What does it cost to align the spins of Tl²⁺?

The thallium ion Tl²⁺ has 79 electrons and a fixed nucleus, with H = Σᵢ(−½∇ᵢ² − 81/rᵢ) + W (continuum, nonrelativistic, atomic units), where W sums 1/rᵢⱼ over 3081 pairs. Bound the lowest energy E(S) at total spin S = 1/2, 13/2, 25/2, 37/2, 47/2, 59/2, 69/2, 77/2 and 79/2, and compare it with the ground state's, E₀.

Bounds, including those on the percentage cost of full polarization, are rounded outwards (lower ones down, upper ones up). Gaps and percentages come from the printed numbers.

The Hartree–Fock determinant [Xe] 4f¹⁴ 5d¹⁰ 6s ²S gives E₀ ≤ −18961. A multiplet of spin S or more has a component with 79/2 + S electrons up and 79/2 − S down, which fill levels separately. Without W, shell n holds n² of each at −3280.5/n²:

S | up, by shell | down, by shell | Σ 1/(2n²) | E(S) ≥
1/2 | 1 + 4 + 9 + 16 + 10 | 1 + 4 + 9 + 16 + 9 | 219/50 | −28738
13/2 | 1 + 4 + 9 + 16 + 16 | 1 + 4 + 9 + 16 + 3 | 219/50 | −28738
25/2 | 1 + 4 + 9 + 16 + 22 | 1 + 4 + 9 + 13 | 3477/800 | −28516
37/2 | 1 + 4 + 9 + 16 + 25 + 3 | 1 + 4 + 9 + 7 | 409/96 | −27953
47/2 | 1 + 4 + 9 + 16 + 25 + 8 | 1 + 4 + 9 + 2 | 601/144 | −27384
59/2 | 1 + 4 + 9 + 16 + 25 + 14 | 1 + 4 + 5 | 143/36 | −26062
69/2 | 1 + 4 + 9 + 16 + 25 + 19 | 1 + 4 | 271/72 | −24695
77/2 | 1 + 4 + 9 + 16 + 25 + 23 | 1 | 239/72 | −21779
79/2 | 1 + 4 + 9 + 16 + 25 + 24 | 0 | 17/6 | −18590

This already excludes S = 79/2 for the ground state. Smearing the 79 electrons to Gaussians of width s lowers their repulsion, and their difference from a screening charge (charges q shaped like exp(−r²/a²)) has a positive Coulomb energy. Dropping that square gives Onsager's inequality W ≥ Σᵢu(rᵢ) − D, with u(r) = maxₛ[Σq erf(r/√(a² + s²))/r − 1/(√(2π)s)] and D = ΣΣqq′/√(π(a² + a′²)). That leaves independent electrons, whose lowest levels we add up. In −½∇² − 81/r + u with no condition on the spin, (q, a) = (3.9, 0.027), (15.1, 0.099), (34.4, 0.31), (24.9, 0.91) gives D ≤ 7462.64 and, per electron, the lower bounds 1s² −2857.98, 2s² −485.36, 2p⁶ −468.84, 3s² −117.32, 3p⁶ −109.12, 3d¹⁰ −93.42, 4s² −27.08, 4p⁶ −23.42, 4d¹⁰ −16.55, 4f¹⁴ −7.19, 5s² −5.31, 5p⁶ −4.04, 5d¹⁰ −1.96, 6s −1.29, so E₀ ≥ −11839.87 − 7462.64 ≥ −19303.

Refitting the screening for each S, and taking a determinant of that spin, brackets each excitation energy:

S | determinant | E(S) ≤ | E(S) ≥ | E(S) − E₀
1/2 | [Xe] 4f¹⁴ 5d¹⁰ 6s | −18961 | −19303 | 0 to 342
13/2 | [Kr] 4d¹⁰ 4f¹⁴ 5s² 5p⁵ 5d⁵ 5f 6s 6p³ 6d² | −18951 | −19291 | 0 to 352
25/2 | [Kr] 4d¹⁰ 4f¹¹ 5s 5p³ 5d⁵ 5f⁷ 6s 6p³ 6d² | −18915 | −19249 | 0 to 388
37/2 | [Kr] 4d⁸ 4f⁷ 5s 5p³ 5d⁵ 5f⁷ 6s 6p³ 6d⁵ 7s 7p² | −18830 | −19151 | 0 to 473
47/2 | [Ar] 3d¹⁰ 4s² 4p⁴ 4d⁵ 4f⁷ 5s 5p³ 5d⁵ 5f⁷ 5g⁴ 6s 6p³ 6d⁵ 7s 7p³ | −18691 | −19001 | 0 to 612
59/2 | [Ar] 3d⁶ 4s 4p³ 4d⁵ 4f⁷ 5s 5p³ 5d⁵ 5f⁷ 5g⁹ 6s 6p³ 6d⁵ 6f 7s 7p³ | −18173 | −18455 | 506 to 1130
69/2 | [Ne] 3s 3p³ 3d⁵ 4s 4p³ 4d⁵ 4f⁷ 5s 5p³ 5d⁵ 5f⁷ 5g⁹ 6s 6p³ 6d⁵ 6f⁷ 7s 7p² | −17495 | −17743 | 1218 to 1808
77/2 | 1s² 2s 2p³ 3s 3p³ 3d⁵ 4s 4p³ 4d⁵ 4f⁷ 5s 5p³ 5d⁵ 5f⁷ 5g⁹ 6s 6p³ 6d⁵ 6f⁷ 7s 7p³ 7d³ | −15369 | −15561 | 3400 to 3934
79/2 | 1s 2s 2p³ 3s 3p³ 3d⁵ 4s 4p³ 4d⁵ 4f⁷ 5s 5p³ 5d⁵ 5f⁷ 5g⁹ 6s 6p³ 6d⁵ 6f⁷ 7s 7p³ 7d⁴ | −12411 | −12572 | 6389 to 6892

Here are the certificates for four of these rows. For S = 47/2, (q, a) = (4.3, 0.028), (17, 0.11), (25.5, 0.31), (29.9, 1.1) and D ≤ 6487.35 (the unrounded sum of self-energies near 263, 1048, 837, 324 and cross terms near 727, 398, 132, 1487, 519, 753). For S = 59/2, (q, a) = (4, 0.027), (13.5, 0.098), (24.9, 0.3), (34, 1) and D ≤ 6022.24 (the unrounded sum of self-energies near 236, 742, 824, 461 and cross terms near 599, 373, 153, 1202, 515, 915). For S = 77/2, (q, a) = (3.6, 0.028), (13.2, 0.13), (32.1, 0.43), (28.5, 1.3) and D ≤ 4862.61 (the unrounded sum of self-energies near 185, 535, 956, 249 and cross terms near 403, 303, 89.0, 1064, 325, 754). For S = 79/2, (q, a) = (3.7, 0.042), (14.8, 0.15), (33.5, 0.48), (25.5, 1.4) and D ≤ 4659.80 (the unrounded sum of self-energies near 130, 583, 933, 185 and cross terms near 397, 290, 76.0, 1112, 302, 651). Lower bounds on the filled levels:

subshell | S = 47/2 | S = 59/2 | S = 77/2 | S = 79/2
1s | 1↑ 1↓ −2877.63 | 1↑ 1↓ −2895.05 | 1↑ 1↓ −2971.65 | 1↑ −3007.11
2s | 1↑ 1↓ −504.71 | 1↑ 1↓ −520.95 | 1↑ −572.64 | 1↑ −584.47
2p | 3↑ 3↓ −488.38 | 3↑ 3↓ −505.02 | 3↑ −561.51 | 3↑ −576.03
3s | 1↑ 1↓ −134.84 | 1↑ 1↓ −145.64 | 1↑ −172.03 | 1↑ −176.36
3p | 3↑ 3↓ −126.74 | 3↑ 3↓ −138.05 | 3↑ −166.31 | 3↑ −171.29
3d | 5↑ 5↓ −111.38 | 5↑ 1↓ −124.01 | 5↑ −156.14 | 5↑ −161.26
4s | 1↑ 1↓ −40.66 | 1↑ −45.10 | 1↑ −56.80 | 1↑ −58.67
4p | 3↑ 1↓ −37.00 | 3↑ −41.55 | 3↑ −53.79 | 3↑ −55.83
4d | 5↑ −30.23 | 5↑ −35.06 | 5↑ −48.28 | 5↑ −50.28
4f | 7↑ −21.20 | 7↑ −26.57 | 7↑ −40.47 | 7↑ −42.28
5s | 1↑ −12.26 | 1↑ −13.47 | 1↑ −18.08 | 1↑ −18.71
5p | 3↑ −10.68 | 3↑ −11.87 | 3↑ −16.54 | 3↑ −17.21
5d | 5↑ −7.85 | 5↑ −8.99 | 5↑ −13.68 | 5↑ −14.31
5f | 7↑ −4.34 | 7↑ −5.35 | 7↑ −9.67 | 7↑ −10.21
5g | 4↑ −1.10 | 9↑ −1.50 | 9↑ −4.75 | 9↑ −5.21
6s | 1↑ −3.42 | 1↑ −3.67 | 1↑ −5.27 | 1↑ −5.56
6p | 3↑ −2.85 | 3↑ −3.08 | 3↑ −4.58 | 3↑ −4.87
6d | 5↑ −1.92 | 5↑ −2.12 | 5↑ −3.33 | 5↑ −3.59
6f | empty | 1↑ −1.18 | 7↑ −1.75 | 7↑ −1.95
7s | 1↑ −1.39 | 1↑ −1.52 | 1↑ −1.62 | 1↑ −1.70
7p | 3↑ −1.21 | 3↑ −1.33 | 3↑ −1.39 | 3↑ −1.45
7d | empty | empty | 3↑ −1.02 | 4↑ −1.06

So E(47/2) ≥ −12512.67 − 6487.35 ≥ −19001, E(59/2) ≥ −12431.98 − 6022.24 ≥ −18455, E(77/2) ≥ −10698.29 − 4862.61 ≥ −15561 and E(79/2) ≥ −7912.03 − 4659.80 ≥ −12572. As −18455 > −18961, every ground state of Tl²⁺ has S ≤ 57/2. S = 47/2 is not excluded: its determinant is 270 above the best one, but its gap is 310. Between neighbouring rows the bounds prove E(47/2) < E(59/2), E(59/2) < E(69/2), E(69/2) < E(77/2) and E(77/2) < E(79/2).

Each gap, split by evaluating the steps in the determinant, against its exchange energy X (uncertified):

S | gap | smearing loss | dropped square | the rest | X | gap/X
1/2 | 342 | 148 | 191 | 3 | 352 | 0.97
13/2 | 340 | 147 | 190 | 3 | 350 | 0.97
25/2 | 334 | 143 | 187 | 4 | 348 | 0.96
37/2 | 321 | 138 | 180 | 3 | 342 | 0.94
47/2 | 310 | 132 | 174 | 4 | 339 | 0.91
59/2 | 282 | 118 | 161 | 3 | 329 | 0.86
69/2 | 248 | 103 | 143 | 2 | 322 | 0.77
77/2 | 192 | 77 | 114 | 1 | 298 | 0.64
79/2 | 161 | 59 | 101 | 1 | 278 | 0.58

From S = 1/2 to 79/2 the antiparallel pairs, which no Fermi hole keeps apart, go from 1560 to 0, and the smearing loss from 42% to 21% of X. Full polarization costs between 33.6% and 35.8% of the total binding energy.